Anisotropic three-photon Rabi model with a Stark term and a Kerr term: bounds on ⟨σz⟩

A doublet (σz = ±1, σ₊ = σ₋† = |↑⟩⟨↓|) couples to an untruncated oscillator a. In units of a's quantum,
H = a†a + 0.25σz − 0.5σz a†a + 0.1a†²a² + 0.02(a³σ₊ + a†³σ₋) + 0.05(a†³σ₊ + a³σ₋).
Enclose ⟨σz⟩ in the lowest of the states that H connects to |1,↓⟩ (one quantum).

Bounds, which may include a small safety margin, are rounded outwards (lower ones down, upper ones up), and pivots are rounded down. Widths come from the printed numbers.

a³σ₊ annihilates |1,↓⟩, and a†³σ₊ and a†³σ₋ alternately generate |1,↓⟩, |4,↑⟩, |7,↓⟩, |10,↑⟩, |13,↓⟩, …. In this chain d(n) = ⟨n|H|n⟩ and β(n) = ⟨n−1|H|n⟩², counting sites from 0.
|6j+1,↓⟩: d(2j) = (6j+1) − 0.25 + 0.5(6j+1) + 0.1(6j+1)(6j) = 3.6j² + 9.6j + 1.25, β(2j) = 0.0004(6j+1)(6j)(6j−1).
|6j+4,↑⟩: d(2j+1) = (6j+4) + 0.25 − 0.5(6j+4) + 0.1(6j+4)(6j+3) = 3.6j² + 7.2j + 3.45, β(2j+1) = 0.0025(6j+4)(6j+3)(6j+2).
Thus d = 1.25, 3.45, 14.45, 14.25, 34.85, 32.25, 62.45, 57.45, … and β = 0, 0.06, 0.084, 1.8, 0.6864, 8.4, 2.3256, 23.1, ….

The lowest state is a trial state for H + εσz, whose lowest level therefore obeys E(ε) ≤ E(0) + ε⟨σz⟩. So E(0) is needed from above, and E(±ε) from below. The state ψ = (100, −11) has Σψ² = 10121 and Σdψ² = 12500 + 417.45 = 12917.45, and the links subtract 2(1100√0.06) ≥ 538.8, so ⟨H⟩ ≤ (12917.45 − 538.8)/10121 ≤ 1.2231. Its own value of σz, (−10000 + 121)/10121 ≈ −0.976, is no bound.

For ε = 0.05, d(2j) = 3.6j² + 9.6j + 1.2 and d(2j+1) = 3.6j² + 7.2j + 3.5. For any weight q > 0, a link can lower the energy by at most qψ(n)² + (β/q)ψ(n−1)², by a completed square. So H ≥ diag R, with R(n) = d(n) − q(n) − β(n+1)/q(n+1) and q(0) = 0. The weights q(2j) = 0.1(6j+1)(6j) and q(2j+1) = 0.1(6j+4)(6j+3) give
R(2j) = 3.6j² + 9.6j + 1.2 − 0.1(6j+1)(6j) − 0.025(6j+2) = 8.85j + 1.15,
R(2j+1) = 3.6j² + 7.2j + 3.5 − 0.1(6j+4)(6j+3) − 0.004(6j+5) = 2.976j + 2.28.
Beyond site 3, R(n) ≥ R(5) = 8.232 ≥ x = 1.174, so there the pivots of H − x, eliminated inwards by p(n) = d(n) − x − β(n+1)/p(n+1), are at least q(n). From q(4) = 15.6, rounding down:
p(3): 13.126 − 0.6864/15.6 → 13.082
p(2): 13.226 − 1.8/13.082 → 13.0884
p(1): 2.326 − 0.084/13.0884 → 2.3195
p(0): 0.026 − 0.06/2.3195 → 0.0001
All are positive, so E(0.05) ≥ 1.174.

For ε = −0.05, d(2j) = 3.6j² + 9.6j + 1.3 and d(2j+1) = 3.6j² + 7.2j + 3.4. The same q gives R(2j) = 8.85j + 1.25 and R(2j+1) = 2.976j + 2.18. Beyond site 3, R(n) ≥ R(5) = 8.132 ≥ x = 1.2716, and from q(4) = 15.6:
p(3): 12.9284 − 0.6864/15.6 → 12.8844
p(2): 13.2284 − 1.8/12.8844 → 13.0886
p(1): 2.1284 − 0.084/13.0886 → 2.1219
p(0): 0.0284 − 0.06/2.1219 → 0.0001
So E(−0.05) ≥ 1.2716.

Hence ⟨σz⟩ ≥ (1.174 − 1.2231)/0.05 = −0.982 and ⟨σz⟩ ≤ (1.2231 − 1.2716)/0.05 = −0.97. With more digits in the energies:
last site kept | ε | lower | upper | width/range of σz
1 | ±0.1 | −0.9801 | −0.9708 | 0.0047
1 | ±0.01 | −1.001 | −0.951 | 0.025
1 | ±0.001 | −1.22 | −0.73 | 0.25
3 | ±0.1 | −0.9780 | −0.9736 | 0.0022
3 | ±0.01 | −0.97617 | −0.97574 | 2.2e-4
3 | ±0.001 | −0.975981 | −0.975933 | 2.4e-5
5 | ±0.1 | −0.9780 | −0.9736 | 0.0022
5 | ±0.01 | −0.97617 | −0.97574 | 2.2e-4
5 | ±0.001 | −0.975979 | −0.975935 | 2.2e-5

The curvature −E″(0) ≈ 0.042 adds about 0.042|ε| to the width at small ε, while errors in the energies are divided by |ε|. From the row with last site 5 and ε = ±0.001, −0.975979 ≤ ⟨σz⟩ ≤ −0.975935.